Three-photon Rabi model with a Kerr term: can a converged truncation be trusted?

A doublet (σz = ±1, σ₊ = σ₋† = |↑⟩⟨↓|) couples to an untruncated oscillator a. In units of a's quantum,
H = a†a + 0.5σz + 0.00135a†²a² + 0.03(a³ + a†³)(σ₊ + σ₋).
Among the states that H connects to |2,↓⟩ (two quanta), the lowest level seems to settle when a few are kept. Is that plateau the sector's ground energy?

Bounds are rounded outwards (lower ones down, upper ones up). Gaps and percentages come from the printed numbers, and the percentage for the plateau is rounded up.

a³σ₊ annihilates |2,↓⟩, and a†³σ₊ and a†³σ₋ alternately generate |2,↓⟩, |5,↑⟩, |8,↓⟩, |11,↑⟩, |14,↓⟩, …. In this chain d(n) = ⟨n|H|n⟩ and β(n) = ⟨n−1|H|n⟩², counting sites from 0.
|6j+2,↓⟩: d(2j) = (6j+2) − 0.5 + 0.00135(6j+2)(6j+1) = 0.0486j² + 6.0243j + 1.5027, β(2j) = 0.0009(6j+2)(6j+1)(6j).
|6j+5,↑⟩: d(2j+1) = (6j+5) + 0.5 + 0.00135(6j+5)(6j+4) = 0.0486j² + 6.0729j + 5.527, β(2j+1) = 0.0009(6j+5)(6j+4)(6j+3).
Thus d = 1.5027, 5.527, 7.5756, 11.6485, 13.7457, 17.8672, 20.013, 24.1831, … and β = 0, 0.054, 0.3024, 0.891, 1.9656, 3.672, 6.156, 9.5634, ….

Cut after sites 1, 2, 3, 4, 6 and 8, the chain gives the upper bounds 1.48932597, 1.48915991, 1.48915745, 1.48915741, 1.48915741 and 1.48915741.

Further along, a flat wave of alternating sign has about this energy:
n | (d(n) + d(n+1))/2 | β(n+1) | β(n+2) | mean d minus both √β
2 | 9.61205 | 0.891 | 1.9656 | 7.27
4 | 15.80645 | 3.672 | 6.156 | 11.4
10 | 34.97285 | 35.343 | 45.5544 | 22.3
20 | 68.86085 | 235.872 | 270.6264 | 37.1
40 | 143.92685 | 1715.85 | 1843.4304 | 59.6
100 | 427.44485 | 25284.744 | 26040.7224 | 107
200 | 1094.37485 | 198313.434 | 201283.1424 | 200
400 | 3157.23485 | 1570802.814 | 1582573.9824 | 646

For any weight q > 0, a link can lower the energy by at most qψ(n)² + (β/q)ψ(n−1)², by a completed square. So H ≥ diag R, with R(n) = d(n) − q(n) − β(n+1)/q(n+1) and q(0) = 0. The weights q(2j) = 0.00125(6j+2)(6j+1) and q(2j+1) = 0.00125(6j+5)(6j+4) give, for n ≥ 1,
R(2j) = 0.0486j² + 6.0243j + 1.5027 − 0.00125(6j+2)(6j+1) − 0.72(6j+3) = 0.0036j² + 1.6818j − 0.6598,
R(2j+1) = 0.0486j² + 6.0729j + 5.527 − 0.00125(6j+5)(6j+4) − 0.72(6j+6) = 0.0036j² + 1.6854j + 1.182.
So the lowest energy is E ≥ R(0) = −0.6573.

Now keep up to 6 sites exact. Beyond site 5, R(n) ≥ R(6) = 4.418 ≥ x = 1.48914, so there the pivots of H − x, eliminated inwards by p(n) = d(n) − x − β(n+1)/p(n+1), are at least q(n). From q(6) = 0.475, rounding down:
p(5): 16.37806 − 6.156/0.475 → 3.41806
p(4): 12.25656 − 3.672/3.41806 → 11.18226
p(3): 10.15936 − 1.9656/11.18226 → 9.98358
p(2): 6.08646 − 0.891/9.98358 → 5.99721
p(1): 4.03786 − 0.3024/5.99721 → 3.98743
p(0): 0.01356 − 0.054/3.98743 → 0.00001
All are positive, so E ≥ 1.48914. Each row below is a separate certificate, whose pivots keep more digits than the worked ones. With S = d(0) − E ≈ 0.0135:
last site kept | lower (pivots) | upper (chain cut there) | gap/S | time
1 | 1.02 (tail) | 1.49 | 35 | 5 ms
2 | 1.02 | 1.49 | 35 | 6 ms
3 | 1.489141 | 1.489158 | 0.0013 | 6 ms
4 | 1.48915706 | 1.48915741 | 2.6e-5 | 6 ms
5 | 1.4891574052 | 1.4891574085 | 2.4e-7 | 7 ms
(tail): set by the least R further out.

So the plateau is the lowest level, to within 0.00004% of S. The last trial state peaks on site 0, |2,↓⟩, with ⟨a†a⟩ ≈ 2.01 and ⟨σz⟩ ≈ −0.993 (uncertified). The first bound is short by 15900% of S.